Handy–Bessis bounds for the potential −0.5/r + 3r + 0.1r⁴ (four dimensions, ℓ = 0)

A particle in four dimensions has H = ½p² + V(r), with V = −0.5/r + 3r + 0.1r⁴ and ħ = m = 1. Its angular momentum is ℓ = 0. Bound the lowest level of this sector, E₀.

Bounds, including derived ones, are rounded outwards (lower ones down, upper ones up). Widths and widening factors come from the printed numbers.

The reduced radial function u obeys −0.5u″ + Uu = Eu, with U = 0.375r⁻² − 0.5r⁻¹ + 3r + 0.1r⁴, and vanishes at the origin like r^(3/2). The lowest state has no node, so μₜ = ∫rᵗ Gu dr, with G = r^(3/2), are the moments of a positive measure. For a test function Gh, (H − E)Gh = GR with
  R = −0.5h″ − 1.5r⁻¹h′ + (0.1r⁴ + 3r − 0.5r⁻¹ − E)h.
At E = E₀, ∫GRu dr = 0. Taking h = rᵗ gives
  0.1μₜ₊₄ + 3μₜ₊₁ − Eμₜ − 0.5μₜ₋₁ − 0.5t(t + 2)μₜ₋₂ = 0
With μ₀ = 1, in terms of E, μ₁, μ₋₁, μ₂ and μ₃,
  μ₄ = 10E − 30μ₁ + 5μ₋₁
  μ₅ = 5 + 10Eμ₁ + 15μ₋₁ − 30μ₂
  μ₆ = 40 + 5μ₁ + 10Eμ₂ − 30μ₃
  μ₇ = −300E + 975μ₁ − 150μ₋₁ + 5μ₂ + 10Eμ₃

Their Hankel matrix must be positive, also when weighted by r⁻¹. For instance,
  μ₂μ₄ − μ₃² = 10Eμ₂ − 30μ₁μ₂ + 5μ₂μ₋₁ − μ₃² ≥ 0
  μ₃μ₅ − μ₄² = −100E² + 600Eμ₁ + 5μ₃ − 100Eμ₋₁ − 900μ₁² + 10Eμ₁μ₃ + 300μ₁μ₋₁ − 30μ₂μ₃ + 15μ₃μ₋₁ − 25μ₋₁² ≥ 0
Where that fails, some h has R > 0, which the integral above forbids at E₀. At E = 3.4,
  h = r² − 4r + 4.4
  h′ = 2r − 4
  h″ = 2
  R = 0.1r⁶ − 0.4r⁵ + 0.44r⁴ + 3r³ − 15.4r² + 26.3r − 16.96 + 3.8r⁻¹
R is positive for r > 0, with minimum 0.28 at r ≈ 0.564. As h > 0 too, the local energy E + R/h exceeds E, and E₀ > 3.4 (Barta).
At E = 5.6,
  h = r⁴ − 6r³ + 10r² + r − 9.6
  h′ = 4r³ − 18r² + 20r + 1
  h″ = 12r² − 36r + 20
  R = 0.1r⁸ − 0.6r⁷ + r⁶ + 3.1r⁵ − 24.56r⁴ + 63.1r³ − 62r² + 5.6r + 13.26 + 3.3r⁻¹
R is positive for r > 0, with minimum 0.084 at r ≈ 1.38. Here h changes sign at r ≈ 1.75. Kept only where h < 0, so that hR < 0, the test function is a trial state of energy below E, so E₀ < 5.6.
The table has the best bounds found as more moments are used, each with an exactly checked h. Diagonalization guides the search for E. The interval's width is relative to the first excitation energy in this sector, E₁ − E₀ ≈ 3.57.

moments up to | matrix size | E₀ | width | seconds
r⁴ | 3 | none | — | 0.02
r⁶ | 4 | ≥ 3.6 | — | 0.03
r⁸ | 5 | [4.01, 5.3] | 0.36 | 0.03
r¹⁰ | 6 | [4.21, 4.349] | 0.039 | 0.04
r¹² | 7 | [4.318, 4.349] | 0.0087 | 0.04
r¹⁴ | 8 | [4.32870, 4.3301] | 3.9×10⁻⁴ | 0.06
r¹⁶ | 9 | [4.32885, 4.32919] | 9.5×10⁻⁵ | 0.07
r²⁰ | 11 | [4.3290917, 4.3290960] | 1.2×10⁻⁶ | 0.1
r²⁴ | 13 | [4.32909295, 4.32909299] | 1.1×10⁻⁸ | 0.2

With moments up to r¹⁰: leaving out the matrix weighted by r⁻¹ widens the interval to [−3.4, 6.4], by a factor of 71. Any positive factor may multiply both the measure and the test function, which changes the recursion. With moments up to r¹⁰, and factors scaled to the diagonalized state's size:

factor | E₀ | width
exp(−r) | [4.322, 4.39] | 0.019
exp(−2r) | [4.303, 4.3329] | 0.0084
exp(−6r) | [4.312, 4.53] | 0.061
exp(−0.4r²) | [4.320, 4.3300] | 0.0028
exp(−r²) | [4.3266, 4.3301] | 9.8×10⁻⁴
exp(−3r²) | ≤ 5.0 | —

With the factor exp(−r²),
  R = −0.5h″ + (2r − 1.5r⁻¹)h′ + (0.1r⁴ − 2r² + 3r + 4 − 0.5r⁻¹ − E)h
  0.1μₜ₊₄ − 2μₜ₊₂ + 3μₜ₊₁ + [2(t + 2) − E]μₜ − 0.5μₜ₋₁ − 0.5t(t + 2)μₜ₋₂ = 0
At E = 4.32,
  h = r² − 2.17r + 5.08
  h′ = 2r − 2.17
  h″ = 2
  R = 0.1r⁶ − 0.217r⁵ − 1.492r⁴ + 7.34r³ − 12.99r² + 11.0944r − 4.5406 + 0.715r⁻¹
R is positive for r > 0, with minimum 0.0077 at r ≈ 0.520. Also h > 0, so E₀ > 4.32.
At E = 4.35,
  h = r⁴ − 4r³ − 2r² + 13.4r − 41
  h′ = 4r³ − 12r² − 4r + 13.4
  h″ = 12r² − 24r − 4
  R = 0.1r⁸ − 0.4r⁷ − 2.2r⁶ + 12.34r⁵ − 4.45r⁴ − 55.9r³ + 104.9r² − 69.89r + 15.65 + 0.4r⁻¹
R is positive for r > 0, with minimum 0.24 at r ≈ 0.689. Here h changes sign at r ≈ 4.26, so E₀ < 4.35.

moments up to | E₀ with this factor | width | seconds
r⁴ | none | — | 0.01
r⁶ | [4.322, 4.60] | 0.078 | 0.03
r⁸ | [4.323, 4.342] | 0.0053 | 0.03
r¹⁰ | [4.3266, 4.3301] | 9.8×10⁻⁴ | 0.04
r¹² | [4.32894, 4.329135] | 5.5×10⁻⁵ | 0.04
r¹⁴ | [4.3290919, 4.3290946] | 7.6×10⁻⁷ | 0.06
r¹⁶ | [4.32909270, 4.32909339] | 1.9×10⁻⁷ | 0.07

Together, these bounds put E₀ in [4.32909295, 4.32909299].

Perturbation theory about the Coulomb potential −3/r, whose lowest state is r^(3/2) exp(−2r), multiplies that state by 1 + h₁ + h₂ + …, with
  h₁ = (32000r − 15975r² − 840r³ − 420r⁴ − 192r⁵)/19200
Its partial sums, of the terms as rounded, compare with the best bounds on E₀ as follows.

order | energy term | sum | (sum − nearer bound)/(E₁ − E₀)
0 and 1 | 895/192 ≈ 4.661 | 4.661 | 0.093
2 | ≈ −1.505 | 3.156 | −0.33
3 | ≈ 16.621 | 19.777 | 4.3
4 | ≈ −461.839 | −442.062 | −130

Let E* be the lowest level for ℓ = 1. With test functions r^(5/2) exp(−r²) h,
  R = −0.5h″ + (2r − 2.5r⁻¹)h′ + (0.1r⁴ − 2r² + 3r + 6 − 0.5r⁻¹ − E)h
  0.1μₜ₊₄ − 2μₜ₊₂ + 3μₜ₊₁ + [2(t + 3) − E]μₜ − 0.5μₜ₋₁ − 0.5t(t + 4)μₜ₋₂ = 0
  μ₄ = −60 + 10E − 30μ₁ + 5μ₋₁ + 20μ₂
  μ₅ = 5 − 80μ₁ + 10Eμ₁ + 25μ₋₁ − 30μ₂ + 20μ₃
  μ₆ = −1140 + 200E − 595μ₁ + 100μ₋₁ + 300μ₂ + 10Eμ₂ − 30μ₃
At E = 6.32,
  h = r² − 1.7r + 4.85
  h′ = 2r − 1.7
  h″ = 2
  R = 0.1r⁶ − 0.17r⁵ − 1.515r⁴ + 6.4r³ − 11.12r² + 11.194r − 6.702 + 1.825r⁻¹
R is positive for r > 0, with minimum 0.012 at r ≈ 0.985. Also h > 0, so E* > 6.32.
At E = 6.35,
  h = r⁴ − 5r³ + 3r² + 2.7r − 29.7
  h′ = 4r³ − 15r² + 6r + 2.7
  h″ = 12r² − 30r + 6
  R = 0.1r⁸ − 0.5r⁷ − 1.7r⁶ + 13.27r⁵ − 16.32r⁴ − 25.15r³ + 64.95r² − 33.645r − 8.955 + 8.1r⁻¹
R is positive for r > 0, with minimum 0.036 at r ≈ 1.52. Here h changes sign at r ≈ 4.53, so E* < 6.35.
Moments up to r¹⁶ put E* in [6.33496815, 6.33496858], and E* − E₀ in [2.00587516, 2.00587563].